Pairing of 36 active spin-½ atoms in shells of a circular trap: quasi-spin bounds

Above four frozen levels, the model keeps five levels at ε = 0, 1, 2, 3, 4 (in model units), with room for Ω = 5, 6, 7, 8, 9 time-reversed pairs. All 36 spin-½ atoms are paired (seniority 0). With p_j pairs in level j, and S₊ = Σ S_j₊ creating a pair in any state,
H = 2 p₂ + 4 p₃ + 6 p₄ + 8 p₅ − G S₊S₋, G = 0.3.
Bound the lowest energy E in this sector.

Bounds are rounded outwards (lower ones down, upper ones up), and the terms that go into them to the safe side. Gaps come from the printed numbers, unless stated otherwise.

The levels are quasi-spins 5/2, 3, 7/2, 4, 9/2, with S_j₊S_j₋ = p_j(Ω_j − p_j + 1). The Fermi sea p = (5, 6, 7, 0, 0) gives E ≤ 40 − 0.3·(5·1 + 6·1 + 7·1) = 34.6. The total quasi-spin is ≤ 35/2, so its Casimir gives S₊S₋ ≤ 18·18 = 324 and E ≥ 40 − 0.3·324 = −57.2. The state φ that attains 324 fills each level to 18/35, and has energy (18/35)·160 − 97.2 ≤ −14.9.

Schur complement. The state φ draws 18 of 35 places without replacement, so its energy variance is (18·17/34)·[1000/35 − (160/35)²] ≤ 69.07. Orthogonal to φ the quasi-spin is ≤ 33/2, so S₊S₋ ≤ 17·17 and H ≥ 40 − 0.3·289 = −46.7. With φ's energy rounded down, the lower root of (−14.92 − E)(−46.7 − E) = 69.07 gives E ≥ −48.8.

Pair vibrations (RPA). Close the lowest three levels, with 18 pairs and energy 40. Let b = S_j₋/√Ω_j above and S_j₊/√Ω_j below. Then b†b is at most the number of excitations and [b, b†] ≤ 1, so Bogoliubov's sum of squares for true bosons, if stable, still bounds H from below. Give the bosons the coupling 0.047, and bound the other 0.253 of G by the Casimir. The modes solve
5/z + 6/(z − 2) + 7/(z − 4) + 8/(6 − z) + 9/(8 − z) = 1/0.047.
At z = 4.83 the left side is at most 1.036 + 2.121 + 8.434 + 6.838 + 2.840 < 1/0.047, so this chemical potential is stable, and the roots below that are ≤ 0.21, 2.31 and 4.83. Their shifts from the closed levels give the zero-point energy, so E ≥ 40 − (0.21 − 0) − (2.31 − 2) − (4.83 − 4) − 0.253·324 ≥ −43.4.

Two-level pieces. Write H as a sum of four pieces, each with one step of the spectrum and a share of G, so that E is at least the sum of their minima. With q pairs above level k, a piece is tridiagonal in q, for two quasi-spins that Perron–Frobenius makes maximal.
k | piece | quasi-spins | q | lowest ≥
1 | 2 q − 0.048 S₊S₋ | 5/2, 15 | 13 to 18 | 13.14
2 | 2 q − 0.081 S₊S₋ | 11/2, 12 | 7 to 18 | −4.22
3 | 2 q − 0.093 S₊S₋ | 9, 17/2 | 0 to 17 | −15.42
4 | 2 q − 0.078 S₊S₋ | 13, 9/2 | 0 to 9 | −18.47
Piece 1 has diagonal (14.528, 16.192, 18.048, 20.096, 22.336, 24.768) and off-diagonal −0.048·(√1190, √1920, √2160, √1904, √1170). Shifted by −13.14, its pivots are 1.39, 1.08, 0.799, 0.730, 3.19, 11 > 0.
Summing all four, E ≥ −24.97.

Barta. No off-diagonal element of H is positive, so E is at least the least local energy Hψ/ψ of any ψ > 0. With the amplitude Π x_j^p_j on each placement of the 18 pairs, Hψ/ψ = Σ 2ε_j p_j − G[18 + (Σ p_j/x_j)(Σ (Ω_j − p_j) x_j)]. For x = 1, 0.874, 0.743, 0.594, 0.508, the five lowest of the 2,226 fillings p and the highest are
(5, 6, 0, 7, 0): 54 − 0.3·(18 + 23.65·10.367) ≥ −24.96
(5, 6, 7, 0, 0): 40 − 0.3·(18 + 21.287·9.324) ≥ −24.95
(0, 0, 1, 8, 9): 124 − 0.3·(18 + 32.5305·14.702) ≥ −24.88
(1, 0, 0, 8, 9): 120 − 0.3·(18 + 32.185·14.445) ≥ −24.88
(5, 6, 1, 6, 0): 52 − 0.3·(18 + 23.312·10.218) ≥ −24.87
(0, 5, 7, 0, 6): 86 − 0.3·(18 + 26.954·12.15) ≥ −17.65
So E ≥ −24.96.

The projected BCS state (S₁₊ + 0.83 S₂₊ + 0.69 S₃₊ + 0.56 S₄₊ + 0.47 S₅₊)¹⁸|0⟩/18! has a squared norm of about 2640, the t¹⁸ coefficient of (1 + t)⁵ (1 + 0.6889 t)⁶ (1 + 0.4761 t)⁷ (1 + 0.3136 t)⁸ (1 + 0.2209 t)⁹. It has ⟨p⟩ ≈ 3.61, 3.84, 3.84, 3.53, 3.19 and, from unrounded values, Σ 2ε_j⟨p_j⟩ ≤ 69.6946 and ⟨S₊S₋⟩ ≥ 303.5599, so E ≤ 69.6946 − 0.3·303.5599 ≤ −21.373. Barta's least and greatest local energies Hψ/ψ for a converged ψ > 0 (2,226 components, 0.1 s) give −21.381 ≤ E ≤ −21.380, with ⟨p⟩ ≈ 3.61, 3.85, 3.82, 3.56, 3.15. That upper bound is a gain of 55.98 on the sea, of which this projected state misses 0.013%.

The column G = 0.3 gives the gap from each lower bound above to −21.380, as a share of that gain. The other two use their own gains, and retuned, unrounded bounds.
method | G = 0.075 | G = 0.3 | G = 1.2 | time
Casimir | 984% | 64% | 12% | <1 ms
Schur | 939% | 49% | 2.1% | <1 ms
bosons | 324% | 39% | 8.2% | 0.1 s
two-level pieces | 196% | 6.4% | 0.30% | 50 ms
Barta | 186% | 6.4% | 0.33% | 70 ms